Lower bounds from smaller clusters, for charges (−2, −1, −3, +6) of masses (5, 3, 2, 1)

Four point charges move in continuous three-dimensional space, with H = Σ pᵢ²/2mᵢ + Σᵢ<ⱼ qᵢqⱼ/rᵢⱼ and ħ = 1. Particles 1 to 4 have charges −2, −1, −3, +6 and masses 5, 3, 2, 1. E is the bottom of the spectrum, at zero total momentum. Labels such as 14 name groups of particles. Bound E by splitting H.

Bounds are rounded outwards (lower ones down, upper ones up). Gaps, and percentages of them, come from the printed numbers.

If H is split into pieces, E is at least the sum of their ground energies. An attraction −g/r with kinetic energy νk²/2, where the momentum k is conjugate to the separation, has the ground energy −g²/(2ν). An isolated pair has ν = 1/mᵢ + 1/mⱼ:
attracting pairs | g | ν | energy alone
14 | 12 | 1.2 | −60
24 | 6 | 4/3 | −13.5
34 | 18 | 1.5 | −108

Drop the repulsions (12, 13, 23) and divide each particle's kinetic energy equally among its attractions. Rounded down, the pairs get ν₁₄ = 8/15; ν₂₄ = 2/3; ν₃₄ = 5/6, so E ≥ −½[144/(8/15) + 36/(2/3) + 324/(5/6)] = −356.40. Better, particle 4 gives 0.48 to 14 and 0.52 to 34. Then ν₁₄ = 0.68; ν₂₄ = 1/3; ν₃₄ = 1.02, and E ≥ −½[144/0.68 + 36/(1/3) + 324/1.02] ≥ −318.71.

At zero total momentum p₁ can be eliminated, and any combination Σcₙpₙ with cⱼ − cᵢ = 1 (and c₁ = 0) is conjugate to the separation of i and j. A semidefinite program picks
k₁₄ = 0.394p₂ + 0.574p₃ + p₄, ν₁₄ = 0.894
k₂₄ = −0.75p₂ + 0.059p₃ + 0.25p₄, ν₂₄ = 0.696
k₃₄ = −0.039p₂ − 0.554p₃ + 0.446p₄, ν₃₄ = 1.311
To three decimals, Σνk² is 0.532p₂² + 0.699p₃² + 1.198p₄² + 0.399p₂·p₃ + 0.398p₂·p₄ + 0.399p₃·p₄, and twice the kinetic energy is 0.533p₂² + 0.7p₃² + 1.2p₄² + 0.4p₂·p₃ + 0.4p₂·p₄ + 0.4p₃·p₄. Unrounded, the latter minus the former is positive semidefinite. So E ≥ −½[144/0.894 + 36/0.696 + 324/1.311] ≥ −229.97.

A triple can also keep part of a repulsion. Each takes a positive part of the kinetic form, which fixes its three ν (rounded here, with their shares of the isolated values; the rest of each is spent in triples that lack that pair). Its energy is at least inf (hφ)/φ for its Hamiltonian h and any φ > 0 (Barta). Here log φ is a polynomial of 255 terms in compactified distances, and Bernstein expansions verify the infimum. With optimized shares:
124: potential −1.8/r₁₄ − 2.52/r₂₄ + 2/r₁₂, with ν₁₄ = 0.1803 (15%), ν₂₄ = 0.3971 (30%), ν₁₂ = 0.1379 (26%). Its pair 14 alone would have −8.985, and the triple is above −10.086.
134: potential −10.2/r₁₄ − 15.3/r₃₄ + 6/r₁₃, with ν₁₄ = 0.9907 (83%), ν₃₄ = 1.2692 (85%), ν₁₃ = 0.4997 (71%). Its pair 34 alone would have −92.22, and the triple is above −115.979.
234: potential −3.48/r₂₄ − 2.7/r₃₄ + 3/r₂₃, with ν₂₄ = 0.4338 (33%), ν₃₄ = 0.2213 (15%), ν₂₃ = 0.2099 (25%). Its pair 34 alone would have −16.47, and the triple is above −17.450.
So E ≥ −10.086 − 115.979 − 17.450 ≥ −143.52.

From above, 200 correlated Gaussians give E ≤ −141.58, in ball arithmetic. Relative to that energy:
pieces | E ≥ | gap | seconds
pairs, equal shares | −356.40 | 152% | –
pairs, tuned shares | −318.71 | 125% | –
pairs, mixed momenta | −229.97 | 62% | 0.02
triples | −143.52 | 1.4% | 58
Thus −143.52 ≤ E ≤ −141.58, from the row for triples. Triples close 98% of the gap that pairs leave.

The rest is uncertified. The triples' own trial energies add up to −143.08, so up to about 23% of their gap comes from bounding them, and the rest from the splitting. With the repulsions dropped, the best triples would give about −224. In the Gaussian state the repulsion is 4.58 (12), 43.0 (13) and 6.87 (23), or 62% of the pairs' gap of 88.39. Each triple's mean in that state exceeds its bound. The last column is the loss, relative to |E|, of the best splitting without that triple and its copies.
triple | mean | excess, over all copies | loss without it
124 | −9.446 | 0.640 | 5.7%
134 | −115.493 | 0.486 | 41%
234 | −16.648 | 0.802 | 9.2%

The relaxations' optimal ⟨1/r⟩, beside the Gaussian state's:
pairs | coupling | pairs' optimum | triples' optimum | Gaussians
12 | +2 | dropped | 2.8 | 2.29
13 | +6 | dropped | 7.0 | 7.17
14 | −12 | 13.4 | 9.5 | 9.44
23 | +3 | dropped | 2.8 | 2.29
24 | −6 | 8.62 | 3.4 | 2.39
34 | −18 | 13.7 | 12 | 11.7